The second electron miniband of an InAs/InP superlattice with six layers in 18 nm

At zero in-plane momentum, an electron's envelope u(z) has H = −(d/dz) p (d/dz) + V, with p = (38.1/m) meV nm² for a relative mass m. These model layers repeat without end:

layer | material | d (nm) | V (meV) | m
1 | InP | 2.5 | 600 | 0.08
2 | InAs | 4 | 0 | 0.023
3 | InP | 2.5 | 600 | 0.08
4 | InAs | 3.5 | 0 | 0.023
5 | InP | 2 | 600 | 0.08
6 | InAs | 3.5 | 0 | 0.023

Enclose miniband 2 for all Bloch vectors, in meV.

All bounds are rounded outwards (lower ones down, upper ones up). Widths, gaps and percentages come from the printed bounds.

A free (Neumann) cut lets u jump, so it can only lower the levels. A hard (Dirichlet) one forces u = 0, and can only raise them. Neither leaves any dependence on the Bloch vector. Cutting all six interfaces leaves boxes with levels V + p(jπ/d)², from j = 0 if free and j = 1 if hard. Here p ≈ 476.3, 1657, 476.3, 1657, 476.3, 1657 and pπ²/d² ≈ 752, 1022, 752, 1335, 1175, 1335. Rounded outwards, the free levels start 0, 0, 0 and the hard ones 1022, 1335, 1335.

Cutting through the middles of layers 1, 3 and 5 leaves three wells.

between layers | lowest free levels ≥ | lowest hard levels ≤
1 and 3 | 163.9, 760.7 | 216.7, 1141.4
3 and 5 | 177.6, 856.5 | 260.9, 1409.5
5 and 1 | 177.6, 856.5 | 260.9, 1409.5

Sorted, these put miniband 2 in [177.6, 260.9] and miniband 3 above 177.6, which doesn't separate them.

Each level is certified by a count. A layer's solution with end values u and w gives ⟨H − E⟩ = a(u² + w²) − 2buw, where q = √(|E − V|/p), a = pq cot qd and b = pq/sin qd (hyperbolic if E < V). Adding these forms gives an exact Schur complement, a cyclic matrix in which neighbouring interfaces couple by −b (the last by +b if u is antiperiodic). So the levels below E number Σ ⌊qd/π⌋, over layers with E > V, plus that matrix's negative pivots (Wittrick–Williams).

By Floquet theory the bottom of miniband 2 is the second antiperiodic level. At E = 190.7, with p and q unrounded in the later columns:

layer | E − V | q | qd | a | b
1 | −409.3 | 0.9271 | 2.318 | 450.16 | 87.84
2 | 190.7 | 0.3393 | 1.357 | 121.92 | 575.12
3 | −409.3 | 0.9271 | 2.318 | 450.16 | 87.84
4 | 190.7 | 0.3393 | 1.188 | 226.62 | 606.02
5 | −409.3 | 0.9271 | 1.854 | 463.71 | 141.75
6 | 190.7 | 0.3393 | 1.188 | 226.62 | 606.02

From the interface before layer 1, the diagonal is 676.78, 572.08, 572.08, 676.78, 690.33, 690.33 and the corner entry 606.02. These rounded entries have pivots 677, 561, −17.9, 1109, 359, 0.95, of the same signs as the exact ones, so the count is 0 + 1 = 1 and the bottom is above 190.7.

The top of miniband 2 is the second periodic level. At E = 209.8:

layer | E − V | q | qd | a | b
1 | −390.2 | 0.9052 | 2.263 | 440.52 | 90.69
2 | 209.8 | 0.3559 | 1.424 | 87.45 | 595.98
3 | −390.2 | 0.9052 | 2.263 | 440.52 | 90.69
4 | 209.8 | 0.3559 | 1.246 | 198.78 | 622.13
5 | −390.2 | 0.9052 | 1.810 | 454.79 | 144.93
6 | 209.8 | 0.3559 | 1.246 | 198.78 | 622.13

From the interface before layer 1, the diagonal is 639.30, 527.97, 527.97, 639.30, 653.57, 653.57 and the corner entry −622.13. These rounded entries have pivots 639, 515, −162, 690, 92.8, −0.95, of the same signs as the exact ones, so the count is 0 + 2 = 2 and the top is below 209.8.

Bisecting on the same count gives the levels for each choice of cut:

cut at | bottom ≥ | top ≤ | excess over the last row's width | time
every interface | 0 | 1335 | 6941% | –
every barrier | 177.6 | 260.9 | 339% | 0.3 s
middle of layer 1 only | 187.1 | 210.2 | 22% | 87 ms on average
middle of layer 2 only | 181.4 | 240.8 | 213% | –
middle of layer 3 only | 187.1 | 210.2 | 22% | –
middle of layer 4 only | 187.7 | 221.3 | 77% | –
middle of layer 5 only | 190.7 | 240.8 | 164% | –
middle of layer 6 only | 187.7 | 221.3 | 77% | –
no cut | 190.79 | 209.75 | – | 80 ms

The free cut in layer 1 loses about 3.7 at the bottom. Adding γu² just after it and subtracting γu² just before it changes nothing in the uncut crystal, but makes the bound 190.21 at γ = −230, 190.79 at γ = −460 and 190.15 at γ = −920 meV nm. These γ are chosen from the uncut crystal's edge state, as about half, once and twice its p(du/dz)/u ≈ −461 there.

With no cut, the bottom is also at most 190.80 and the top at least 209.74, so the width lies in [18.94, 18.96]. Miniband 1 ends in [181.47, 181.48], so the gap below lies in [9.31, 9.33]. Miniband 3 starts in [240.76, 240.77], so the gap above lies in [31.01, 31.03].